A wire network of eight cells at flux 1/8 per square

· · 1 2 ·
· 3 1 1 4
· 3 5 1 6
7 8 · · ·

Equal digits mark the unit squares of one cell, and thin wires follow the cells' outlines. With f = 1/8 flux quanta per square, bound the lowest eigenvalue λ of (−i d/ds − a)², where a is the vector potential along a wire and junctions are Kirchhoff. In a superconductor, λ sets the Little–Parks shift of Tc.

Bounds are rounded outwards (lower ones down, upper ones up). Percentages come from the printed bounds.

From the picture's lower left corner, the junctions are at A(3, 4), B(2, 3), C(4, 3), D(2, 2), E(4, 2), F(5, 2), G(1, 1), H(2, 1), I(3, 1), J(4, 1), K(1, 0). A ring of length P whose flux is δ from an integer costs at least (2πδ/P)². Share out each wire's kinetic energy among rings:

cells enclosed | wires | P | flux | level | share | share×level ≥
2 | AC AC′ | 4 | 1/8 | π²/256 | 1/2 | 0.0192
4 | CE CF EF | 4 | 1/8 | π²/256 | 1/3 | 0.0128
5 | DH DI HI | 4 | 1/8 | π²/256 | 1/3 | 0.0128
6 | EF EJ FJ | 4 | 1/8 | π²/256 | 1/3 | 0.0128
7 | GK GK′ | 4 | 1/8 | π²/256 | 1/3 | 0.0128
8 | GH GK HK | 4 | 1/8 | π²/256 | 1/6 | 0.0064
1, 2 | AB AC BD CE DI EJ IJ | 10 | 5/8 | 9π²/1600 | 1/6 | 0.0092
1, 4 | AB AC′ BD CF DI EF EJ IJ | 12 | 5/8 | π²/256 | 1/6 | 0.0064
1, 5 | AB AC′ BD CE DH EJ HI IJ | 10 | 5/8 | 9π²/1600 | 1/6 | 0.0092
1, 6 | AB AC′ BD CE DI EF FJ IJ | 12 | 5/8 | π²/256 | 1/6 | 0.0064
3, 5 | BD BG DI GH HI | 8 | 3/8 | 9π²/1024 | 1/6 | 0.0144
3, 8 | BD BG DH GK HK | 8 | 3/8 | 9π²/1024 | 1/6 | 0.0144
4, 6 | CE CF EJ FJ | 6 | 1/4 | π²/144 | 1/6 | 0.0114
7, 8 | GH GK′ HK | 6 | 1/4 | π²/144 | 1/3 | 0.0228
1, 2, 3, 4, 5, 6, 8 | AB AC BG CF FJ GK HI HK IJ | 16 | 11/8 | 9π²/4096 | 1/6 | 0.0036
1, 2, 3, 4, 5, 6, 7, 8 | AB AC BG CF FJ GK′ HI HK IJ | 18 | 3/2 | π²/324 | 1/6 | 0.0050

No wire's shares may exceed 1 in all, and each wire collects share×level from every ring through it. The phase θ is for later.

wire | cells beside it | ℓ | θ = 2πf∫x dy | share used | cost per probability
AB | 1 | 2 | −π/2 | 1 | 0.0092 + 0.0064 + 0.0092 + 0.0064 + 0.0036 + 0.0050 = 0.0398
AC | 2 | 2 | −π | 1 | 0.0192 + 0.0092 + 0.0036 + 0.0050 = 0.0370
AC′ | 1, 2 | 2 | −3π/4 | 1 | 0.0192 + 0.0064 + 0.0092 + 0.0064 = 0.0412
BD | 1, 3 | 1 | −π/2 | 1 | 0.0092 + 0.0064 + 0.0092 + 0.0064 + 0.0144 + 0.0144 = 0.0600
BG | 3 | 3 | −π/2 | 2/3 | 0.0144 + 0.0144 + 0.0036 + 0.0050 = 0.0374
CE | 1, 4 | 1 | −π | 1 | 0.0128 + 0.0092 + 0.0092 + 0.0064 + 0.0114 = 0.0490
CF | 4 | 2 | −5π/4 | 1 | 0.0128 + 0.0064 + 0.0114 + 0.0036 + 0.0050 = 0.0392
DH | 3, 5 | 1 | −π/2 | 2/3 | 0.0128 + 0.0092 + 0.0144 = 0.0364
DI | 1, 5 | 2 | −3π/4 | 1 | 0.0128 + 0.0092 + 0.0064 + 0.0064 + 0.0144 = 0.0492
EF | 4, 6 | 1 | 0 | 1 | 0.0128 + 0.0128 + 0.0064 + 0.0064 = 0.0384
EJ | 1, 6 | 1 | −π | 1 | 0.0128 + 0.0092 + 0.0064 + 0.0092 + 0.0114 = 0.0490
FJ | 6 | 2 | −5π/4 | 1 | 0.0128 + 0.0064 + 0.0114 + 0.0036 + 0.0050 = 0.0392
GH | 3, 8 | 1 | 0 | 2/3 | 0.0064 + 0.0144 + 0.0228 = 0.0436
GK | 7, 8 | 1 | −π/4 | 5/6 | 0.0128 + 0.0064 + 0.0144 + 0.0036 = 0.0372
GK′ | 7 | 3 | 0 | 5/6 | 0.0128 + 0.0228 + 0.0050 = 0.0406
HI | 5 | 1 | 0 | 1 | 0.0128 + 0.0092 + 0.0144 + 0.0036 + 0.0050 = 0.0450
HK | 8 | 2 | −π/2 | 1 | 0.0064 + 0.0144 + 0.0228 + 0.0036 + 0.0050 = 0.0522
IJ | 1 | 1 | 0 | 1 | 0.0092 + 0.0064 + 0.0092 + 0.0064 + 0.0036 + 0.0050 = 0.0398

The cheapest wire bounds the whole, so λ ≥ 0.0364, set by DH. From above, London's trial state has constant modulus. If its phase winds (1, 0, 0, 0, 0, 0, 0, 0) times around the cells, its loop currents 2πj obey Kirchhoff's equations, with lengths as resistances and winding − flux as the source:

10j₁ − 2j₂ − j₃ − j₄ − 2j₅ − j₆ = 1 − 1/2
−2j₁ + 4j₂ = −1/8
−j₁ + 6j₃ − j₅ − j₈ = −1/4
−j₁ + 4j₄ − j₆ = −1/8
−2j₁ − j₃ + 4j₅ = −1/8
−j₁ − j₄ + 4j₆ = −1/8
4j₇ − j₈ = −1/8
−j₃ − j₇ + 4j₈ = −1/8

Thus j ≈ (0.029370, −0.016565, −0.050856, −0.031877, −0.029279, −0.031877, −0.045057, −0.055228), and Σj×(right side) ≈ 0.053634. Times 4π², over the total length 29, this gives λ ≤ 0.07302. The windings (0, 0, 0, 0, 0, 0, 0, 0) give the next-lowest value, 0.1897.

Solving on each wire gives an exact count. The levels below k² number Σ⌊kℓ/π⌋ plus the negative pivots of the Hermitian matrix with diagonal Σ cot kℓ and off-diagonals −Σexp(iθ)/sin kℓ.

Here every kℓ is below π, so only the pivots count.

k | pivots, A to K | count
0.2646 | 5.13, 5.62, 5.85, 6.33, 8.51, 3.66, 8.77, 8.70, 5.89, 1.20, 0.0073 | 0
0.2647 | 5.13, 5.62, 5.85, 6.33, 8.51, 3.65, 8.77, 8.69, 5.89, 1.20, −0.00017 | 1

The count gives 0.070013 ≤ λ ≤ 0.070067. The rings reach 52% of that upper bound, and London's exceeds it by 4.2%.

The three methods at this and other fields:

flux f | rings' bound, best shares | λ | London's bound | windings
1/16 | 0.0192 | 0.0452 to 0.0453 | 0.0475 | (0, 0, 0, 0, 0, 0, 0, 0)
1/8 | 0.0385 | 0.070013 to 0.070067 | 0.0731 | (1, 0, 0, 0, 0, 0, 0, 0)
3/16 | 0.0552 | 0.123 to 0.124 | 0.154 | (1, 0, 0, 0, 0, 0, 0, 0)
1/4 | 0.0768 | 0.185 to 0.186 | 0.208 | (1, 0, 1, 0, 0, 0, 0, 0)
3/8 | 0.0671 | 0.226 to 0.227 | 0.354 | (2, 0, 1, 0, 0, 0, 0, 0)
1/2 | 0.0846 | 0.244 to 0.245 | 0.443 | (2, 0, 1, 0, 1, 1, 1, 0)